Hydrogen in a hard sphere with an electric field and a magnetic field

In atomic units and without spin, H = ½(p + A)² − 1/r + 2z, with A = 2(−y, x, 0), in the continuum ball r < 2, with ψ = 0 at its wall. Enclose E, the lowest level with L_z = 0. Levels are counted within that sector.

Bounds are rounded outwards (lower ones and floors down, upper ones up). Gaps come from the printed numbers.

Split off U = 2z + 2(x² + y²), which is at least −4 in the ball. The rest, including 2L_z, separates, and local energies bound its first levels:
level | orbital | at least | with U = −4
1 | 1s | −0.126 | −4.126
2 | 2p | 1.576 | −2.424
3 | 3d | 3.327 | −0.673
4 | 2s | 3.327 | −0.673
5 | 4f | 5.342 | 1.342
6 | 3p | 6.269 | 2.269
7 | 5g | 7.646 | 3.646

Try f = (2 − r)Y(0, 0), where Y(ℓ, m) are normalized spherical harmonics with Condon–Shortley signs.
  zY(0, 0) = r[(√3/3)Y(1, 0)], and ⟨r⟩ = 1.
  (x² + y²)Y(0, 0) = r²[(2/3)Y(0, 0) − (2√5/15)Y(2, 0)], and ⟨r²⟩ = 8/7.
With ⟨½p²⟩ = 5/4 and ⟨1/r⟩ = 5/4, E ≤ 1.25 − 1.25 + 32/21 ≤ 1.524, and the variance is 5.224. Temple's bound E ≥ ⟨H⟩ − variance/(ρ − ⟨H⟩) needs a floor ρ under level 2 but above ⟨H⟩, and −2.424 is too low.

To raise it, replace U by sU − 4(1 − s), so that every level rises with s. A floor ρ for one level then stays valid at larger s. There, each negative root of (H − ρ)v = μ(H − ρ)²v in a basis gives a floor ρ + 1/μ for one of the levels below (Lehmann). With 105 polynomials, and each s chosen beforehand from their Ritz values:
s | floor used | new floors, from level 1 | seconds, given the matrices
0.25 | 3.646 for level 7 | −2.898, −1.197, 0.566, 0.922, 2.773, 3.561 | 0.005
0.35 | 3.561 for level 6 | −2.440, −0.736, 1.072, 1.539, 3.325 | 0.004
0.6 | 3.325 for level 5 | −1.375, 0.352, 2.351, 3.022 | 0.004
0.7 | 3.022 for level 4 | −0.978, 0.766, 2.863 | 0.003
1 | 2.863 for level 3 | 0.121, 1.963 | 0.003
With ρ = 1.963 as the floor for level 2, the single function f gives E ≥ 1.5238 − 5.224/0.4392 ≥ −11. Four orthogonal functions, each normalized, do better:
function | row of H | row of H² | coefficient
(2 − r)Y(0, 0) | 1.52, 1.67, 1.23, −0.82 | 7.55, 14.66, 5.99, −5.89 | 10
(2 − r)(r − 1)Y(0, 0) | 1.67, 5.28, 0.82, −0.87 | 14.66, 45.96, 9.81, −12.03 | −3
r(2 − r)Y(1, 0) | 1.23, 0.82, 3.08, 1.33 | 5.99, 9.81, 18.35, 9.55 | −2
r²(2 − r)Y(2, 0) | −0.82, −0.87, 1.33, 5.69 | −5.89, −12.03, 9.55, 51.41 | 1
That mixture has ⟨H⟩ ≈ 61.47/114 ≈ 0.54, ⟨H²⟩ ≈ 208.15/114 ≈ 1.83 and variance 1.54, so −0.6 ≤ E ≤ 0.6.

Lehmann's lower bound is Temple's for the best mixture. Here it and Ritz's upper bound use polynomials in r, x, y and z that vanish at the wall, and Δ ≈ 1.84 is the distance to level 2.
degree | functions | Lehmann from 1.963 | Ritz | gap/Δ | seconds, given the matrices
1 | 1 | −11 | 2 | 7.1 | 0.003
2 | 3 | −0.7 | 0.6 | 0.71 | 0.003
3 | 6 | −0.06 | 0.26 | 0.17 | 0.003
4 | 10 | 0.086 | 0.156 | 0.038 | 0.003
5 | 15 | 0.116 | 0.129 | 0.0071 | 0.003
7 | 28 | 0.12093 | 0.12116 | 1.3e-4 | 0.003
9 | 45 | 0.120994 | 0.121008 | 7.6e-6 | 0.004
11 | 66 | 0.12100500 | 0.12100540 | 2.2e-7 | 0.005
The first floor, −2.424, is below E itself.

The best function has ⟨z⟩ ≈ −0.651 (f has 0) and ⟨x² + y²⟩ ≈ 0.376 (f has 0.762), and its largest weights are 0.6536 on Y(0, 0), 0.2532 on Y(1, 0), 0.0762 on Y(2, 0), 0.0145 on Y(3, 0) and 0.0022 on Y(4, 0) (uncertified).

Scaling the applied fields:
factor | steps in s | level 2's floor before | after | lower | upper
0.1 | 1 | 1.176 | 1.581 | −0.12023 | −0.12022
0.3 | 1 | 0.376 | 1.623 | −0.08461 | −0.08460
0.7 | 3 | −1.224 | 1.796 | 0.04055 | 0.04056
1 | 5 | −2.424 | 1.963 | 0.12100 | 0.12101
1.3 | 6 | −3.624 | 2.148 | 0.15769 | 0.15770